Moment hierarchy for the spin-1/2 Heisenberg model on the triangular kagome lattice, J = (1, 0.5)

Spins 1/2 sit on the infinite triangular kagome lattice (a kagome lattice with a small triangle set into each triangle). Its 2D cell has nine sites (A1 to A3, B1 to B6), and B5(0,−1) is B5 shifted by (0,−1) cells. Each cell's 18 bonds form two symmetry classes:
class 1, J₁ = 1: A1–B1, A1–B3, A1–B5(0,−1), A1–B6(0,−1), A2–B1, A2–B2, A2–B4, A2–B5, A3–B2, A3–B3, A3–B4(−1,0), A3–B6(−1,0) (making a connected net)
class 2, J₂ = 0.5: B1–B2, B1–B3, B2–B3, B4–B5, B4–B6, B5–B6 (making triangles)
H = Σ J Sᵢ·Sⱼ counts each bond once, with ħ = 1. Bound the ground-state energy per site, e.

Bounds and proved ranges are rounded outwards (lower ends down, upper ends up), and a tiny safety margin can shift even round values. Gaps and percentages come from the printed numbers.

Let c₁, c₂ be the means of ⟨S·S⟩ over each class. Then e = (4/3)c₁ + (1/3)c₂. Adding angular momenta shows 4c₁ ≥ −3/2 on a four-arm star (A1, B1, B3, B5(0,−1), B6(0,−1)) and 2c₁ + c₂ ≥ −3/4 on a triangle (A2, B1, B2). Multiplying by 1/6 and 1/3 and summing gives e ≥ −0.5000.

Any state bounds e from above. These repeat a unit along the given cell vectors, perhaps with commuting or disjoint gates on top, so that interval arithmetic can evaluate them on the infinite lattice.
optimized unit | repeated by | e ≤
nine unentangled spins | (1,0) (0,1) | −0.25 + 10⁻⁶
nine spins with 18 commuting gates exp(−iθSᶻSᶻ), one a bond, in local axes | (1,0) (0,1) | −0.3901
one 14-site and one 13-site cluster | (1,0) (1,−3) | −0.3779
one 14-site and one 13-site cluster joined by four 4-site and one 3-site gate | (1,0) (1,−3) | −0.4033

The matrix ⟨P†Q⟩ over any list of operators is positive semidefinite in every state. A ground state averaged over symmetries keeps its energy, so entries can be equated under translations and 12 point operations, and many vanish or coincide by spin symmetries and time reversal. Optimizing over the remaining entries, or moments, is a semidefinite program, whose dual certificate is verified in interval arithmetic. Lists are centred on A1 and B1, with 1 included, and reach is the sum of an operator's sites' distances from the centre, in bonds. For example, with A1, B1, B3 as sites 0 to 2, the matrix's real part, summed over components, includes
P \ Q | S₀ | S₁ | S₂ | iS₀×S₁ | iS₀×S₂
S₀ | 3/4 | c₁ | c₁ | −c₁ | −c₁
S₁ | c₁ | 3/4 | c₂ | c₁ | 0
S₂ | c₁ | c₂ | 3/4 | 0 | c₁
iS₀×S₁ | −c₁ | c₁ | 0 | 3/8 − (1/2)c₁ | (1/2)c₂
iS₀×S₂ | −c₁ | 0 | c₁ | (1/2)c₂ | 3/8 − (1/2)c₁

rung | operators added (how many at each centre) | moments | e ≥ | relative gap to −0.4033 | uncertified c₁, c₂ | seconds
1 | Sᵢ to reach 1 (5+5) | 6 | −0.7501 | 86% | −0.75, 0.75 | <0.1
2 | Sᵢ to reach 5 (47+45) | 86 | −0.7501 | 86% | −0.75, 0.75 | <0.1
3 | Sᵢ·Sⱼ on bonds to reach 6 (30+30) | 169 | −0.5001 | 24% | −0.38, 0.00 | <0.1
4 | Sᵢ×Sⱼ on bonds to reach 8 (54+48) | 480 | −0.4510 | 12% | −0.30, −0.13 | 0.4
5 | rank-2 SᵢSⱼ on bonds to reach 6 (30+30) | 480 | −0.4510 | 12% | −0.30, −0.13 | 0.5
6 | products of spins two steps apart to reach 3 (42+42) | 886 | −0.4310 | 6.9% | −0.32, −0.01 | 0.7
7 | three-spin products to reach 3 (56+56) | 1332 | −0.4127 | 2.3% | −0.32, 0.05 | 2
8 | Sᵢ·Sⱼ on bonds to reach 10 (78+78); Sᵢ×Sⱼ on bonds to reach 10 (78+78); rank-2 SᵢSⱼ on bonds to reach 10 (78+78); products of spins two steps apart to reach 8 (216+204); three-spin products to reach 8 (200+200) | 6906 | −0.4116 | 2.1% | −0.33, 0.08 | 97
Rank 2 is the symmetric traceless part of the tensor product, and pairs two steps apart get all three products. Three-spin products live on connected triples, as Sᵢ(Sⱼ·Sₖ) and Sᵢ·(Sⱼ×Sₖ). The levels of a bond require −c₂ ≥ −0.25, but rungs 1 and 2 have −0.75 and −0.75. Rung 3 has 0.00.

Starting from rung 7's −0.4127, each group of operators is either dropped or extended by one shell, and the extensions' gains were used to choose rung 8:
operators | e ≥ if dropped | next reach (how many) | moments | e ≥ if extended
Sᵢ | −0.4154 | 6 (69+66) | 1574 | −0.4127
Sᵢ·Sⱼ on bonds | −0.4130 | 7 (46+42) | 1421 | −0.4127
Sᵢ×Sⱼ on bonds | −0.4158 | 9 (70+68) | 1574 | −0.4127
rank-2 SᵢSⱼ on bonds | −0.4127 | 7 (46+42) | 1421 | −0.4127
products of spins two steps apart | −0.4144 | 4 (72+72) | 1562 | −0.4125
three-spin products | −0.4310 | 4 (80+84) | 1696 | −0.4122
Dropping three-spin products costs most, 0.0183 or 195% of that rung's gap. Of the extensions that were run, that of three-spin products gains most, 0.0005 or 5.3% of that rung's gap. Adding Sᵢ·Sⱼ on bonds gained 0.25 at first, but only 0.0003 of that is lost by dropping them now.

Rung 8 raises the −0.5000 worked out above to −0.4116, with a separate certificate that isn't printed. So −0.4116 ≤ e ≤ −0.4033, which is 0.1533 to 0.1616 below the unentangled state's −0.25. Diagonalizing 18 sites with periods (1,0) (1,−2) gives an uncertified −0.4096. Minimizing and maximizing a mean under rung 7 and e ≤ −0.4033 bounds it too.
symmetry-averaged mean | rung 8, uncertified | best trial state | proved range
c₁ | −0.329 | −0.354 | −0.361 to −0.258
c₂ | 0.079 | 0.204 | −0.176 to 0.230
S·S on A1–B2 (2 steps) | −0.049 | not run | −0.208 to 0.148
S·S on A1–A2 (2 steps) | 0.103 | not run | −0.050 to 0.195
S·S on A1–B4 (3 steps) | −0.087 | not run | −0.256 to 0.187
S·S on A1–B5 (3 steps) | −0.087 | not run | −0.256 to 0.197
S·S on A1–B6 (4 steps) | −0.044 | not run | not run

At other values of J₂, rung 7 and a state with commuting gates, its repeating unit and angles chosen afresh for each row, give these bounds, beside the rung's uncertified means:
J₂ | e ≥ | e ≤ | relative gap | c₁ | c₂ | S·S on A1–B2
−0.1 | −0.4957 | −0.4764 | 4.1% | −0.36 | 0.22 | −0.18
0.1 | −0.4662 | −0.4474 | 4.2% | −0.36 | 0.22 | −0.17
0.3 | −0.4375 | −0.4186 | 4.5% | −0.36 | 0.21 | −0.15
0.7 | −0.4273 | −0.3631 | 18% | −0.27 | −0.16 | 0.10
0.9 | −0.4514 | −0.3645 | 24% | −0.24 | −0.21 | 0.14
1.3 | −0.5139 | −0.4153 | 24% | −0.23 | −0.25 | 0.18